The Neumann gap of a polyomino of 18 squares

· · A · B · · ·
· C D · E · · ·
· · F G H I · ·
J K L M · N O P
· · · Q · R · ·

With ∂ψ/∂n = 0 on the boundary of these 18 unit squares, the continuum −∇² has λ₁ = 0. Bound λ₂. Where does the comparison with a graph lose?

Bounds are rounded outwards (lower ones down, upper ones up). Widths come from the printed bounds.

Let m be the mean of ψ on a square. Over adjacent pairs, Σ(m − m′)² ≤ ∫|∇ψ|², and the variance within the squares is at most ∫|∇ψ|²/π². Adding the variances between and within them gives 1/λ₂ ≤ 1/a + 1/π², where a is the gap of the squares' graph Laplacian.

Dropping LM leaves a tree. Join every pair of squares by its path. By Cauchy–Schwarz, 18/a is at most the largest total length of the paths through one link.

link | smaller side | sizes | each side's summed distances to it | total length
GH | BEHINOPR | 8, 10 | 16, 21 | 8×10 + 10×16 + 8×21 = 408
FG | ACDFJKL | 7, 11 | 11, 27 | 7×11 + 11×11 + 7×27 = 387
HI | INOPR | 5, 13 | 8, 34 | 5×13 + 13×8 + 5×34 = 339
IN | NOPR | 4, 14 | 4, 47 | 4×14 + 14×4 + 4×47 = 300
FL | JKL | 3, 15 | 3, 43 | 3×15 + 15×3 + 3×43 = 219
DF | ACD | 3, 15 | 2, 44 | 3×15 + 15×2 + 3×44 = 207
NO | OP | 2, 16 | 1, 62 | 2×16 + 16×1 + 2×62 = 172
KL | JK | 2, 16 | 1, 58 | 2×16 + 16×1 + 2×58 = 164
EH | BE | 2, 16 | 1, 44 | 2×16 + 16×1 + 2×44 = 136
GM | MQ | 2, 16 | 1, 42 | 2×16 + 16×1 + 2×42 = 132
OP | P | 1, 17 | 0, 78 | 17 + 78 = 95
JK | J | 1, 17 | 0, 74 | 17 + 74 = 91
NR | R | 1, 17 | 0, 64 | 17 + 64 = 81
AD | A | 1, 17 | 0, 60 | 17 + 60 = 77
BE | B | 1, 17 | 0, 60 | 17 + 60 = 77
CD | C | 1, 17 | 0, 60 | 17 + 60 = 77
MQ | Q | 1, 17 | 0, 58 | 17 + 58 = 75

So a ≥ 3/68 and λ₂ ≥ 0.0439. The full Laplacian has the diagonal (1, 1, 1, 3, 2, 3, 3, 3, 2, 1, 2, 3, 3, 3, 2, 1, 1, 1). With 0.0799 taken off it, the pivots are 0.920, 0.920, 0.920, 0.746, 0.833, 1.58, 2.29, 1.28, 1.14, 0.920, 0.833, 0.812, −0.306, 3.31, 1.62, 0.302, 2.16, 0.00014. Only M's is negative, so a > 0.0799 and λ₂ ≥ 0.0792. From above, try a bilinear ψ with these corner values:

  ·   · −14 −14   6   6   ·   ·   ·
  · −13 −13 −13   6   5   ·   ·   ·
  · −13 −12  −9   2   7  12   ·   ·
−14 −13 −11  −8  −2  11  16  21  22
−14 −13 −11  −8  −8  18  18  21  22
  ·   ·   ·  −8  −8  19  19   ·   ·

Summed from A to R, ∫|∇ψ|² = (6 + 4 + 4 + 60 + 66 + 60 + 472 + 550 + 246 + 6 + 24 + 54 + 144 + 184 + 106 + 6 + 0 + 6)/6 = 333, ∫ψ² = (6564 + 1192 + 5854 + 4998 + 924 + 3630 + 880 + 988 + 4884 + 6564 + 5196 + 3276 + 1584 + 9016 + 13048 + 16644 + 2304 + 12324)/36 = 16645/6 and ∫ψ = −1/4. Without its mean, ψ gives λ₂ ≤ 0.121. On triangles of diameter h, Crouzeix–Raviart elements with Liu's correction, and conforming linear ones, give these lower and upper bounds:

h | edges | lower | upper | width/upper | time
1 | 126 | 0.089 | 0.125 | 29% | 10 ms
1/2 | 468 | 0.098 | 0.113 | 13% | 20 ms
1/4 | 1800 | 0.1028 | 0.1085 | 5.3% | 40 ms
1/8 | 7056 | 0.1044 | 0.1068 | 2.2% | 0.3 s (also bounding λ₃ to λ₆)

Test each step on an accurate normalized trial state, of energy 0.1056 (uncertified). Its Σ(m − m′)² is 0.08129, which is 77% of that energy. Its means carry 99.2% of the norm, and their Rayleigh quotient on the graph is 0.0819, against a ≈ 0.0799. The largest jumps in m are 0.16 at GH, 0.13 at HI, 0.097 at FG and 0.095 at IN.